Frustrated array of π junctions on the breathing kagome lattice: moment bootstrap

On the infinite breathing kagome lattice (up and down triangles share corners), each site has a phase θ and an integer charge n = −i∂/∂θ. A site has 2 up bonds and 2 down bonds. With θ_ij = θ_i − θ_j,
H = ½ Σ n_i² + (2/3) Σ_up cos θ_ij + (4/3) Σ_down cos θ_ij.
Bound the ground-state energy per site, e.

Bounds and proved ranges are rounded outwards (lower ends down, upper ends up). Gaps come from the rounded bounds.

A first lower bound is an uncertainty relation. Let C + iS = −(2/3) Σ_up exp i(θ − θ_j) − (4/3) Σ_down exp i(θ − θ_j) around a site, so that C² + S² ≤ 16. For A = n − i(1/3)S, A†A ≥ 0 reads n² ≥ (1/3)C − (1/9)S². A site's energy is at least ½n² − ½C ≥ (1/18)C² − (1/3)C − 8/9, so e ≥ −25/18.

Trial states give the upper bounds −0.360 from a mean-field product with |⟨exp iθ⟩| = 0.80; −0.398 from a product of clusters of 3 sites.

The bootstrap works with the moments of a large periodic lattice's ground state, which stays a ground state when averaged over the space group, complex conjugation, the global phase and (θ, n) → (−θ, −n). Let 1 be a neighbour of site 0 across an up bond and 2 be a neighbour across a down bond, with a prime for another such neighbour, and average over the choices. Products are Weyl-ordered. Then
e = ½⟨n²⟩ + (2/3)⟨cos(θ₀ − θ₁)⟩ + (4/3)⟨cos(θ₀ − θ₂)⟩.
Minimizing this under constraints that the ground state obeys gives a lower bound. For any operators O, the matrix ⟨O†O′⟩ is positive (positivity), and ⟨[H, O]⟩ = 0 (stationarity). As no O can lower the energy, the matrix G(O, O′) = ½⟨O†[H, O′] + O′†[H, O]⟩ is positive too (stability). For example,
⟨[H, n₀ exp i(θ₀ − θ₁)]⟩ = 1/3 + (1/3)⟨cos(θ₁ − θ₁′)⟩ + (4/3)⟨cos(θ₁ − θ₂)⟩ − ⟨n₀n₁ cos(θ₀ − θ₁)⟩ + ⟨n₀² cos(θ₀ − θ₁)⟩ − (1/3)⟨cos(2θ₀ − 2θ₁)⟩ − (1/3)⟨cos(2θ₀ − θ₁ − θ₁′)⟩ − (4/3)⟨cos(2θ₀ − θ₁ − θ₂)⟩ = 0
⟨[H, n₀ exp i(θ₀ − θ₂)]⟩ = 2/3 + (2/3)⟨cos(θ₁ − θ₂)⟩ + (2/3)⟨cos(θ₂ − θ₂′)⟩ − ⟨n₀n₂ cos(θ₀ − θ₂)⟩ + ⟨n₀² cos(θ₀ − θ₂)⟩ − (2/3)⟨cos(2θ₀ − 2θ₂)⟩ − (2/3)⟨cos(2θ₀ − θ₁ − θ₂)⟩ − (2/3)⟨cos(2θ₀ − θ₂ − θ₂′)⟩ = 0
G(n, n) = −(2/3)⟨cos(θ₀ − θ₁)⟩ − (4/3)⟨cos(θ₀ − θ₂)⟩
G(exp(iθ), exp(iθ)) = 1/2
G(n exp(iθ), n exp(iθ)) = 1/8 + (3/2)⟨n²⟩ − (2/3)⟨cos(θ₀ − θ₁)⟩ − (4/3)⟨cos(θ₀ − θ₂)⟩
G(exp(iθ), n exp(iθ)) = 1/4 + ⟨n²⟩

The first rung is positivity for the operators 1, n₀, and n_j and exp ±iθ_0j for the 4 neighbours j of site 0. Later rungs add stationarity and stability, which grow with the moments in use, and these groups of operators (not counting any that the first rung has):
phases (27 operators): exp iθ within three steps
far (28 operators): n and exp iθ_ij on bonds with an end within one step
two-step (28 operators): exp iθ_ik for two-step paths ijk that contain site 0
doubles (44 operators): exp 2iθ_ij on bonds at site 0, and exp ±i(θ_ji + θ_jk) for paths ijk that contain site 0
kicks (26 operators): exp iθ_i times 1, n_i, n_j or exp iθ_ij on the same bonds
currents (16 operators): n_i exp ±iθ_ij there
Each dual certificate is checked in interval arithmetic. Its residual is controlled by a priori bounds from ⟨n²⟩ ≤ 4.0, which holds because e is at most the energy of n = 0.

Each row keeps the earlier constraints. Where there was a choice, the first column shows the gap that each candidate would leave, and the best was taken. Gaps to −0.398 are relative to the best trial state's gain over the state n = 0, which is 0.398.
gap if added | added | moments | largest matrix | e ≥ | gap | seconds (other candidates excluded)
– | first rung | 15 | 14 | −0.631 | 59% | 0.02
phases 59%, far 55%, two-step 48%, doubles 35%, kicks 39%, currents 40%, stationarity 59%, stability 59% | doubles | 201 | 58 | −0.539 | 35% | 0.1
phases 35%, far 30%, two-step 29%, kicks 32%, currents 26%, stationarity 35%, stability 35% | currents | 243 | 74 | −0.503 | 26% | 0.1
phases 26%, far 24%, two-step 23%, kicks 26%, stationarity 26%, stability 26% | two-step | 453 | 102 | −0.491 | 23% | 0.4
phases 23%, far 23%, kicks 23%, stationarity 23%, stability 23% | far | 610 | 126 | −0.488 | 23% | 0.7
phases 23%, kicks 23%, stationarity 22%, stability 22% | stability | 1202 | 126 | −0.486 | 22% | 4
phases 22%, kicks 22%, stationarity 21% | stationarity | 1202 | 126 | −0.483 | 21% | 3
phases 21%, kicks 21% | phases | 1216 | 126 | −0.483 | 21% | 3
– | kicks | 1464 | 126 | −0.483 | 21% | 6
The last rung has 153 stationarity equations. Its gap is 24% without doubles, 24% without currents, 22% without far, 22% without stability, 22% without two-step, 22% without stationarity and still 21% without phases or without kicks.

Some optimal moments of the first and last rungs follow. They are uncertified, and quantities at an optimum use their unrounded values. Extremizing a moment on the last rung, with the energy held below the best trial state's, proves a range for it. A dash marks a first-rung moment that isn't in e, or a range that wasn't calculated.
moment | first rung | last rung | proved range
⟨n²⟩ | 0.30 | 0.38 | 0.23 to 0.66
⟨cos(θ₀ − θ₁)⟩ | −0.39 | −0.32 | −0.36 to −0.16
⟨cos(θ₀ − θ₂)⟩ | −0.390 | −0.345 | −0.369 to −0.270
⟨n₀n₁⟩ | – | −0.063 | –
⟨cos(2θ₀ − 2θ₁)⟩ | – | −0.059 | –
At the last optimum, G(exp(iθ), n exp(iθ))² ≤ G(exp(iθ), exp(iθ)) G(n exp(iθ), n exp(iθ)) reads 0.635² ≤ 0.500 × 1.38. In all, −0.483 ≤ e ≤ −0.398. Fitted to the last rung's moments, the operator A ≈ n₀ + 0.44i Σ_up sin θ_0j + 0.64i Σ_down sin θ_0j + 0.062i Σ_up sin 2θ_0j + 0.069i Σ_down sin 2θ_0j has ⟨A†A⟩ = 0.0055 before rounding, against 0.38 for its first term alone, so its square is a nearly tight constraint.

With doubles, currents, two-step, far and stability added, at other Josephson couplings:
factor | e ≥ | trial state's e | ⟨n²⟩
1/4 | −0.057 | −0.039 | 0.03 to 0.19
1/2 | −0.177 | −0.119 | 0.07 to 0.43
2 | −1.207 | −1.108 | 0.39 to 0.98
4 | −2.82 | −2.70 | 0.74 to 1.39